Six quantum particles joined as a network of 7 bonds: bounds from springs

Six distinguishable particles of mass 1 move in the three-dimensional continuum at zero total momentum. They are bonded along 12, 14, 15, 23, 26, 34, 45, and H = Σpᵢ²/2mᵢ + Σ_bonds v(r), with ħ = 1. Bound the ground-state energy E for v = −1/r and v = r⁴.

Bounds are rounded outwards (lower ones down, upper ones up), and the constants in their formulas in the safe direction. Percentages come from the printed numbers.

If the kinetic energy is at least Σap², with each p conjugate to its bond, then E is at least the sum of the lowest levels e(a) of ap² + v. The naive split divides each particle's 1/2m equally among its bonds. Any springs kr²/2 on the bonds give a split that wastes nothing: if their ground state has ⟨r²⟩ = (3/2)D on a bond, then a = kD²/2 and p = Σₗ⟨rₗ·r⟩pₗ/⟨r²⟩ (optimized Hall–Post). In the tables D, a and e are rounded down in turn, and sums count each bond of a row. For k = 1 the normal modes' z = ω² solve (z − 3)(z⁴ − 11z³ + 40z² − 54z + 22) = 0, and are 0.7216, 1.683, 3, 3.705, 4.891, so Σω = ΣD ≈ 8.015.
bonds | naive a | D | a
12 | 1/6 + 1/6 = 1/3 | 1.122869 | 0.630417
14 | 1/6 + 1/6 = 1/3 | 1.030636 | 0.531105
15 | 1/6 + 1/4 = 5/12 | 1.106714 | 0.612407
23 | 1/6 + 1/4 = 5/12 | 1.159353 | 0.672049
26 | 1/6 + 1/2 = 2/3 | 1.325968 | 0.879095
34 | 1/4 + 1/6 = 5/12 | 1.161049 | 0.674017
45 | 1/6 + 1/4 = 5/12 | 1.108409 | 0.614285

For v = −1/r, scaling gives e(a) = −0.25/a. The best springs obey k ∝ 1/D^(3/2), solved by iteration (0.05 s) and rounded.
bond | naive e | e at k = 1 | tuned k | D | a | e
12 | −0.7500 | −0.3966 | 0.76 | 1.2984 | 0.6406 | −0.3903
14 | −0.7500 | −0.4708 | 1 | 1.0788 | 0.5819 | −0.4297
15 | −0.6000 | −0.4083 | 0.88 | 1.1774 | 0.6099 | −0.4100
23 | −0.6000 | −0.3720 | 0.68 | 1.3973 | 0.6638 | −0.3767
26 | −0.3750 | −0.2844 | 0.34 | 2.2141 | 0.8333 | −0.3001
34 | −0.6000 | −0.3710 | 0.71 | 1.3564 | 0.6531 | −0.3828
45 | −0.6000 | −0.4070 | 0.87 | 1.1828 | 0.6085 | −0.4109
Summing over bonds gives E ≥ −4.2750 (naive), −2.7101 (k = 1) and −2.7005 (tuned k). Parabolas α + 0.0554 kr²/2 that touch v lie above it, so envelope theory gives Σα + (3/2)Σω ≤ −3.5995 + 10.1957 × √0.0554, and E ≤ −1.1997. A Gaussian with variances sD has ⟨H⟩ ≤ 2.5490/s − 4.8335/√s, so E ≤ −2.2913 at s = 1.11. Write it as exp(−ρ²/4s). Any function of this hyperradius ρ sees at most −0.67974∇² − 17.765/ρ in 15 dimensions, the operator that reproduces those terms, so E ≤ −2.3688. A sum of 50 Gaussians reaches −2.5461 (9.9 s).
Thus −2.7005 ≤ E ≤ −2.5461. Relative to the best upper bound, the three splits fall short by 68%, 6.4% and 6.1%, and the envelope misses by 53%. Tuning the springs closes 6% of the gap left at k = 1.

For v = r⁴, scaling gives e(a) ≥ 3.79967 a^(2/3). The best springs obey k ∝ D, solved by iteration (0.03 s) and rounded.
bond | naive e | e at k = 1 | tuned k | D | a | e
12 | 1.826 | 2.79360 | 0.89 | 1.188157 | 0.628214 | 2.78708
14 | 1.826 | 2.49191 | 0.83 | 1.110845 | 0.512100 | 2.43210
15 | 2.119 | 2.74013 | 0.89 | 1.177873 | 0.617386 | 2.75497
23 | 2.119 | 2.91527 | 0.91 | 1.215749 | 0.672510 | 2.91661
26 | 2.899 | 3.48687 | 1 | 1.330486 | 0.885096 | 3.50272
34 | 2.119 | 2.92096 | 0.92 | 1.217598 | 0.681970 | 2.94389
45 | 2.119 | 2.74573 | 0.89 | 1.178964 | 0.618530 | 2.75837
Summing over bonds gives E ≥ 15.027 (naive), 20.09447 (k = 1) and 20.09574 (tuned k). Parabolas α + 3.99 kr²/2 that touch v lie below it, so envelope theory gives Σα + (3/2)Σω ≥ −5.712 + 11.451 × √3.99, and E ≥ 17.161. A Gaussian with variances sD has ⟨H⟩ ≤ 2.8628/s + 152.31 s², so E ≤ 20.349 at s = 0.211. Functions of its hyperradius see at most −0.76342∇² + 0.59730 ρ⁴ in 15 dimensions, so E ≤ 20.271. A sum of 50 Gaussians reaches 20.157 (2.9 s).
Thus 20.09574 ≤ E ≤ 20.157. Relative to the best upper bound, the three splits fall short by 25%, 0.31% and 0.30%, and the envelope misses by 15%. Tuning the springs closes 2% of the gap left at k = 1.